Handy–Bessis bounds for the potential 0.4x⁴ + 1.2x² on −2 < x < 2

A particle is held in −2 < x < 2 by hard walls, where ψ = 0. It has H = ½p² + V, with V = 0.4x⁴ + 1.2x² and ħ = m = 1. Bound the lowest level, E₀.

Bounds, including derived ones, are rounded outwards (lower ones down, upper ones up). Widths and widening factors come from the printed numbers.

The lowest state has no node, so μₜ = ∫xᵗψ dx are the moments of a positive measure. For a test function h, (H − E)h = R with
  R = −0.5h″ + (0.4x⁴ + 1.2x² − E)h.
At E = E₀, ∫Rψ dx = −σh(−2) − σh(2), where σ = 0.5|ψ′| at x = 2. Taking h = xᵗ for even t gives
  0.4μₜ₊₄ + 1.2μₜ₊₂ − Eμₜ − 0.5t(t − 1)μₜ₋₂ + 2σ·2ᵗ = 0
With μ₀ = 1, in terms of E, μ₂ and μ₄,
  σ = 0.5E − 0.6μ₂ − 0.2μ₄
  μ₆ = 2.5 − 10E + 12μ₂ + 2.5Eμ₂ + μ₄
  μ₈ = −7.5 − 10E + 27μ₂ − 7.5Eμ₂ + 13μ₄ + 2.5Eμ₄
  μ₁₀ = 22.5 − 123.75E − 25E² + 111μ₂ + 52.5Eμ₂ + 6.25E²μ₂ + 62.5μ₄ − 5Eμ₄
  μ₁₂ = 107.5 − 987.5E + 50E² + 1275μ₂ + 85Eμ₂ − 37.5E²μ₂ + 138.5μ₄ + 47.5Eμ₄ + 6.25E²μ₄

Their Hankel matrix must be positive, also when weighted by 4 − x². For instance,
  μ₂μ₆ − μ₄² = 2.5μ₂ − 10Eμ₂ + 12μ₂² + 2.5Eμ₂² + μ₂μ₄ − μ₄² ≥ 0
  μ₄μ₈ − μ₆² = −6.25 + 50E − 100E² − 60μ₂ + 227.5Eμ₂ + 50E²μ₂ − 12.5μ₄ + 10Eμ₄ − 144μ₂² − 60Eμ₂² − 6.25E²μ₂² + 3μ₂μ₄ − 12.5Eμ₂μ₄ + 12μ₄² + 2.5Eμ₄² ≥ 0
Where that fails, some h has R > 0 and is not negative at a wall, which the integral above forbids at E₀. At E = 0.5,
  h = x⁴ − 5x² + 9
  h″ = 12x² − 10
  R = 0.4x⁸ − 0.8x⁶ − 2.9x⁴ + 7.3x² + 0.5
R is positive for −2 < x < 2, with minimum 0.50 at x = 0. As h > 0 too, the local energy E + R/h exceeds E, and E₀ > 0.5 (Barta).
At E = 0.85,
  h = x⁸ − 14x⁶ + 78x⁴ − 211x² + 247
  h″ = 56x⁶ − 420x⁴ + 936x² − 422
  R = 0.4x¹² − 4.4x¹⁰ + 13.55x⁸ − 6.9x⁶ − 10.7x⁴ + 7.75x² + 1.05
R is positive for −2 < x < 2, with minimum 0.75 at x ≈ ±0.995. Also h > 0, so E₀ > 0.85.
At E = 1.8,
  h = −x⁴ + 6x² − 7
  h″ = −12x² + 12
  R = −0.4x⁸ + 1.2x⁶ + 6.2x⁴ − 13.2x² + 6.6
R is positive for −2 < x < 2, with minimum 0.35 at x ≈ ±0.959. Here h(2) = 1, and h changes sign at x ≈ ±1.26. Kept only where h < 0, so that hR < 0, the test function is a trial state of energy below E, so E₀ < 1.8.
At E = 0.882,
  h = −x⁸ + 13x⁶ − 69.3x⁴ + 187x² − 213
  h″ = −56x⁶ + 390x⁴ − 831.6x² + 374
  R = −0.4x¹² + 4x¹⁰ − 11.238x⁸ + 8.174x⁶ + 5.3226x⁴ − 4.734x² + 0.866
R is positive for −2 < x < 2, with minimum 0.059 at x ≈ ±0.571. Here h(2) = 2.2, and h changes sign at x ≈ ±1.87, so E₀ < 0.882.
The table has the best bounds found as more moments are used, each with an exactly checked h. Diagonalization guides the search for E. The interval's width is relative to the first excitation energy, E₁ − E₀ ≈ 1.91.

moments up to | largest parity block | E₀ | width | seconds
x⁴ | 2 | ≥ −0.01 | — | 0.02
x⁶ | 2 | ≥ 0.24 | — | 0.03
x⁸ | 3 | [0.62, 1.54] | 0.48 | 0.04
x¹⁰ | 3 | [0.81, 0.99] | 0.094 | 0.04
x¹² | 4 | [0.856, 0.880] | 0.013 | 0.04
x¹⁴ | 4 | [0.8715, 0.8748] | 0.0017 | 0.05
x¹⁶ | 5 | [0.8727, 0.8741] | 7.3×10⁻⁴ | 0.05
x²⁰ | 6 | [0.8732990, 0.873310] | 5.8×10⁻⁶ | 0.06
x²⁴ | 7 | [0.87330289, 0.87330344] | 2.9×10⁻⁷ | 0.07

With moments up to x¹⁰: leaving out the matrix weighted by 4 − x² widens the interval to [0.62, 0.99], by a factor of 2.1. Leaving out the sign of σ widens the interval to [0.81, 1.11], by a factor of 1.7.

E₀ is concave in the coefficient of x² in V, with slope ⟨x²⟩. The same method gives E₀ ≥ 0.8197221 at 1 and E₀ ≥ 0.92445 at 1.4. The chords to E₀ ≤ 0.87330344 at 1.2 put ⟨x²⟩ in [0.255, 0.268], and diagonalization gives 0.262.

Let E* be the lowest level for odd states. With test functions x h, and now μₜ = ∫xᵗ x ψ dx and σ = 0.5x |ψ′| at x = 2,
  R = −0.5h″ − x⁻¹h′ + (0.4x⁴ + 1.2x² − E)h
  0.4μₜ₊₄ + 1.2μₜ₊₂ − Eμₜ − 0.5t(t + 1)μₜ₋₂ + 2σ·2ᵗ = 0
  σ = 0.5E − 0.6μ₂ − 0.2μ₄
  μ₆ = 7.5 − 10E + 12μ₂ + 2.5Eμ₂ + μ₄
  μ₈ = −22.5 − 10E + 37μ₂ − 7.5Eμ₂ + 13μ₄ + 2.5Eμ₄
At E = 2.778,
  h = −x¹⁰ + 18x⁸ − 143.3x⁶ + 631.4x⁴ − 1546x² + 1669
  h′ = −10x⁹ + 144x⁷ − 859.8x⁵ + 2525.6x³ − 3092x
  h″ = −90x⁸ + 1008x⁶ − 4299x⁴ + 7576.8x² − 3092
  R = −0.4x¹⁴ + 6x¹² − 32.942x¹⁰ + 85.596x⁸ − 110.6326x⁶ + 67.6708x⁴ − 16.412x² + 1.518
R is positive for −2 < x < 2, with minimum 0.084 at x ≈ ±1.12. Also h > 0, so E* > 2.778.
At E = 2.85,
  h = −x⁸ + 13x⁶ − 69x⁴ + 182x² − 199.8
  h′ = −8x⁷ + 78x⁵ − 276x³ + 364x
  h″ = −56x⁶ + 390x⁴ − 828x² + 364
  R = −0.4x¹² + 4x¹⁰ − 9.15x⁸ − 11.05x⁶ + 62.13x⁴ − 68.46x² + 23.43
R is positive for −2 < x < 2, with minimum 0.19 at x ≈ ±0.920. Here h(2) = 0.2, and h changes sign at x ≈ ±1.92, so E* < 2.85.
Moments up to x²⁴ put E* in [2.7804761, 2.78047735], and E* − E₀ in [1.90717266, 1.90717446].